Sum-rule bounds on the π polarizability of boratabenzene

Boratabenzene, C₅H₆B⁻, is the planar ring BH–CH–CH–CH–CH–CH, numbered 1 to 6 in that order. The ring atoms lie on a circle in the yz plane, with z pointing from its centre to B1 and numbers increasing from +z towards +y, and outside bonds are radial. Its bonds, and their symmetric copies, are B1–C2 = 1.52, C2–C3 = 1.40, C3–C4 = 1.41, B–H = 1.19 and C–H = 1.09 Å. Ĥ is the Coulomb Hamiltonian of 6 π electrons (36 more are frozen) in 6 orbitals: π₁² π₂² π₃² of Hartree–Fock (RHF) in cc-pVDZ, and the 3 virtual π combinations closest to the STO-3G space. Its rounded integrals define a finite-basis problem, not the continuum one. Energies are in Eh, with totals counted from E(RHF) = −217.524 Eh. The Fock levels are π₁ −0.270 (28% on C4), π₂ −0.132 (26% each on C3 and C5), π₃ −0.067 (32% on C4), π₄ 0.456 (26% each on C2 and C6), π₅ 0.481 (41% on B1) and π₆ 0.682 (29% on B1). Percentages are uncertified weights of orbitals on atoms and, below, of vectors in excitations i → a of the RHF determinant (only the largest are listed).

ψ is the lowest of 95 ¹A₁ states (in C₂v). An excited state n, at ω above it, has strength s = |⟨n|Z|ψ⟩|², where Z sums the electrons' coordinates. Bound α_zz = 2Σs/ω, and likewise α_yy, in atomic units, from the sums m_k = Σsωᵏ, which are expectation values in ψ, and a sharp floor under ω. Bounds are rounded outwards. Widths are taken from the printed bounds; other table entries, intermediate steps and diagnostics use unrounded values.

Z takes ψ into 94 excited ¹A₁ states, as 52% π₃ → π₅ and 40% π₂ → π₄. The lowest (71% π₃ → π₅) has ω ≥ Δ = 0.331. Both ψ and Δ come from an untimed diagonalization, and are then verified. The sums are m₀ = 5.18227, m₁ = 2.11979, m₂ = 0.902368 and m₃ = 0.408458. Putting every ω at Δ gives Unsöld's α_zz ≤ 2m₀/Δ = 10.365/0.331 ≈ 31.4. The mean is a₁ = m₁/m₀ = 0.40905, so by convexity α_zz ≥ 10.365/0.40905 ≈ 25.3. With the variance b₁² = m₂/m₀ − a₁² ≈ 0.00681, the worst case is a 2×2 matrix with elements a₁, b₁ and a* that has one level at Δ. That needs a* = 0.331 + 0.00681/(0.40905 − 0.331) ≈ 0.418, so α_zz ≤ 10.365/(0.40905 − 0.00681/0.4182) ≈ 26.4. From m₃ the true element is a₂ ≈ 0.7065, and 10.365/(0.40905 − 0.00681/0.7065) > 25.94 is a lower bound again. In general the sums through m_2k fix k Lanczos steps, and α_zz = 2m₀/(a₁ − b₁²/(a₂ − b₂²/…)). As the derivatives of 1/ω alternate in sign, this is too low when cut off after a_k (Gauss), and too high when closed by the a* that puts a pole at Δ (Radau):
k | a_k | b_k | a* | α_zz ≥ | ≤ | width/middle
1 | 0.4090 | 0.08250 | 0.4182 | 25.3 | 26.4 | 4.3%
2 | 0.7065 | 0.2656 | 0.5758 | 25.94 | 26.09 | 0.58%
3 | 0.8992 | 0.3555 | 0.7217 | 26.027 | 26.050 | 0.088%
4 | 1.047 | 0.4242 | 0.8848 | 26.0418 | 26.0461 | 0.017%

The 4 steps take 0.5 ms. At k = 2, Gauss puts the rounded strengths 4.857 at 0.388 and 0.325 at 0.728, and Radau 1.757 at 0.331, 3.342 at 0.437 and 0.083 at 0.923. The uncertified spectrum's main lines are 1.12 at 0.332 (71% π₃ → π₅), 1.97 at 0.395 (23% π₂ → π₄) and 1.56 at 0.416 (50% π₂ → π₄). Radau's pole at Δ gives 41% of its bound, and the real level 26% of α_zz. The upper side has 27% of the unrounded slack. The oscillator strengths sum to 2m₁ = 4.24, against 6 active electrons.

Y takes ψ into 80 excited ¹B₂ states, as 56% π₃ → π₄ and 35% π₂ → π₅. The lowest (56% π₃ → π₄) has ω ≥ Δ = 0.258. Here m₀ = 4.570, so α_yy ≤ 9.139/0.258 ≈ 35.5, and then:
k | a_k | b_k | a* | α_yy ≥ | ≤ | width/middle
1 | 0.4134 | 0.08000 | 0.2992 | 22.1 | 23.4 | 5.7%
2 | 0.6581 | 0.3379 | 0.5760 | 22.63 | 22.88 | 1.1%
3 | 0.7525 | 0.3368 | 0.9009 | 22.802 | 22.849 | 0.21%

By each table's last row, the difference α_zz − α_yy lies in [3.1928, 3.2441], and its sign is settled at k = 1. At a frequency ν < 0.331, 2/ω becomes 1/(ω − ν) + 1/(ω + ν). At k = 4, the ν² coefficient of α_zz lies in [173.80, 174.38], and α_zz(ν) in:
ν | k = 1 | k = 2 | k = 4
0.099 | [26.9, 28.5] | [27.71, 27.96] | [27.871, 27.884]
0.2 | [33.2, 37.9] | [35.1, 36.3] | [35.74, 35.88]
0.3 | [54.8, 108.1] | [63.5, 88.6] | [71.3, 80.2]